A donor in a parabolic well and a perpendicular magnetic field

The confinement has ω_z = 0.25, and B = 0.2 lies along z. In effective atomic units and without spin, H = ½(p + A)² + 0.03125z² − 1/r, with A = (−0.1y, 0.1x, 0). Enclose E, the lowest level with L_z = m = −3 and odd parity under z → −z, in the 3D continuum.

Bounds, including intermediate ones, are rounded outwards (lower ones down, upper ones up). Gaps and percentages come from the printed numbers.

In this sector H = H₀ − 1/r with H₀ = ½p² + 0.005ρ² + 0.03125z² − 0.3, where ρ² = x² + y². Its transverse frequency is 0.1. Its spectrum in the sector starts at E₀ = 4·0.1 + 1.5·0.25 − 0.3 = 0.475.

Dropping the harmonic terms leaves the Coulomb level n = 5, so E ≥ −1/50 − 0.3. By the diamagnetic inequality in the half-space z > 0, 0.28(p + A)² − 1/r ≥ −0.125/0.56. The rest of H is at least 0.2927, so E ≥ 0.0694. The tangent 0.005ρ² ≥ 0.2828 − 4/ρ² turns |m| = 3 into 1 and n into 3, so dropping the well in z, E ≥ −0.0728. Giving 0.105p² to the attraction puts its level n = 5 at −0.02/0.21. Then H₀ − 0.105p² starts at 0.775·√0.79 − 0.3 ≥ 0.3888. Together, E ≥ 0.2935. From above, the trial function r⁴ e^(−λr) with nℓ = 5g has ⟨H⟩ = 0.5λ² − 0.2λ − 0.3 + 0.40125/λ², and λ = 1 gives E ≤ 0.4013.

To prove E ≥ ε, show that H − ε has no negative eigenvalue. For a share t of the kinetic energy, write H − ε = [t(p² + λ²)/2 − 1/r] + W. The bracket is diagonal in the Sturmians, which are Coulomb functions with the common exponent λ and ⟨1/r⟩ = 1. Its entries are tλn − 1, with n = radial nodes + ℓ + 1, so only the first few are negative. If W ≥ 0, then W ≥ WP(PWP)⁻¹PW for any projector P (Aronszajn), and with P on a few Sturmians that leaves a finite matrix. For one function φ, with w = ⟨s, Wφ⟩ on each Sturmian s, the determinant changes sign, so that one negative eigenvalue is lifted, if ⟨φ, Wφ⟩ + Σw²/(tλn − 1) < 0. Sturmians left out of a table have w = 0.

Take t = 0.169, λ = 1.1 and ε = 0.3037. Then H₀ − 0.0845p² starts at 0.775·√0.831 − 0.3 ≥ 0.40648. That is at least ε + tλ²/2 = 0.405945, so W ≥ 0. For the single Sturmian φ with nℓ = 5g,
  Wφ = [4.5705/r − 1.2087 + 0.005ρ² + 0.03125z²]φ.
The table has each operator's element between s and φ at λ = 1. By scaling, w is their sum with the weights −1.2087/1.1 ≈ −1.09882, 0.005/1.1³ ≈ 0.00375657 and 0.03125/1.1³ ≈ 0.0234786, plus 4.5705 for s = φ.
s (nℓ) | overlap | ρ² | z² | w | tλn − 1 | w²/(tλn − 1)
5g | 5 | 120 | 45 | 0.5837 | −0.0705 | −4.833
6g | −√10/2 | −36√10 | −27√10/2 | 0.3074 | 0.1154 | 0.8188
7g | 0 | 72√55/11 | 27√55/11 | 0.6097 | 0.3013 | 1.234
7i | 0 | −42√110/11 | 42√110/11 | 0.7898 | 0.3013 | 2.070
8g | 0 | −12√55/11 | −9√55/22 | −0.1016 | 0.4872 | 0.02119
8i | 0 | 6√385/11 | −6√385/11 | −0.2111 | 0.4872 | 0.09147
The last column and ⟨φ, Wφ⟩ = 0.5837 add up to −0.014 < 0. That lifts the bracket's only negative entry, so E ≥ 0.3037.

Now P takes all Sturmians with n ≤ N. The upper bound is Rayleigh–Ritz's in the same shells, with its own λ, and both are checked in interval arithmetic.
N | functions | λ | t | lower | upper | gap/binding | seconds, given λ
5 | 1 | 1.1 | 0.169 | 0.3038 | 0.402 | 0.59 | 0.01
6 | 2 | 0.95 | 0.1974 | 0.3052 | 0.380 | 0.45 | 0.02
7 | 4 | 1.2 | 0.1492 | 0.3074 | 0.326 | 0.11 | 0.01
9 | 9 | 1.2 | 0.1485 | 0.30821 | 0.3113 | 0.019 | 0.02
11 | 16 | 1.5 | 0.1094 | 0.30830 | 0.30897 | 0.0040 | 0.02
14 | 30 | 1.5 | 0.1093 | 0.308410 | 0.308458 | 2.9e-4 | 0.02
18 | 56 | 2 | 0.06956 | 0.3084276 | 0.30842949 | 1.1e-5 | 0.04
24 | 110 | 2 | 0.069 | 0.3084292755 | 0.3084292775 | 1.2e-8 | 0.03
The binding energy obeys 0.1665707225 ≤ E₀ − E ≤ 0.1665707245, and relative gaps use its lower end. The earlier lower bounds fall short of the best upper one by 377% (free atom), 144% (diamagnetic inequality), 229% (tangent), 9.0% (shared kinetic energy) and 2.8% (one-function projection).

Keeping only the lowest angular momenta, at N = 18 and the same λ, with t searched afresh:
max ℓ | its weight in ψ at N = 24 (uncertified) | lower | upper
4 | 0.8519 | 0.297 | 0.372
6 | 0.1323 | 0.3074 | 0.319
8 | 0.0143 | 0.30835 | 0.3099
10 | 0.0013 | 0.308415 | 0.30859
12 | 1.1e-4 | 0.3084239 | 0.308445

The best Ritz function's moments (uncertified), with the first trial's in brackets, are ⟨1/r⟩ ≈ 0.174 (0.200), ⟨ρ²⟩ ≈ 33.5 (24.0) and ⟨z²⟩ ≈ 5.77 (9.00).

Other levels, bounded the same way:
sector | level | lower | upper | level − E ≥ | ≤
m = 0, even in z | 1 | −0.46390 | −0.46389 | −0.77233 | −0.77231
m = 0, odd in z | 1 | 0.11611 | 0.11612 | −0.19232 | −0.19230
m = −1, even in z | 1 | −0.08224 | −0.08223 | −0.39067 | −0.39065

The sector's lowest level of H + gρ² is concave in g, and its slope is the mean ⟨ρ²⟩. So the chords between lower bounds at ±g and E ≤ 0.3084292775 enclose that mean.
g | lower at g | lower at −g | mean ≥ | ≤
0.002 | 0.3704673860 | 0.2341982747 | 31.0 | 37.2
0.0001 | 0.3117640406 | 0.3050654036 | 33.34 | 33.64
0.00002 | 0.3090985313 | 0.3077588556 | 33.462 | 33.522
The magnetic moment is −dE/dB = 1.5 − 0.05⟨ρ²⟩, so it lies between −0.1761 and −0.1731.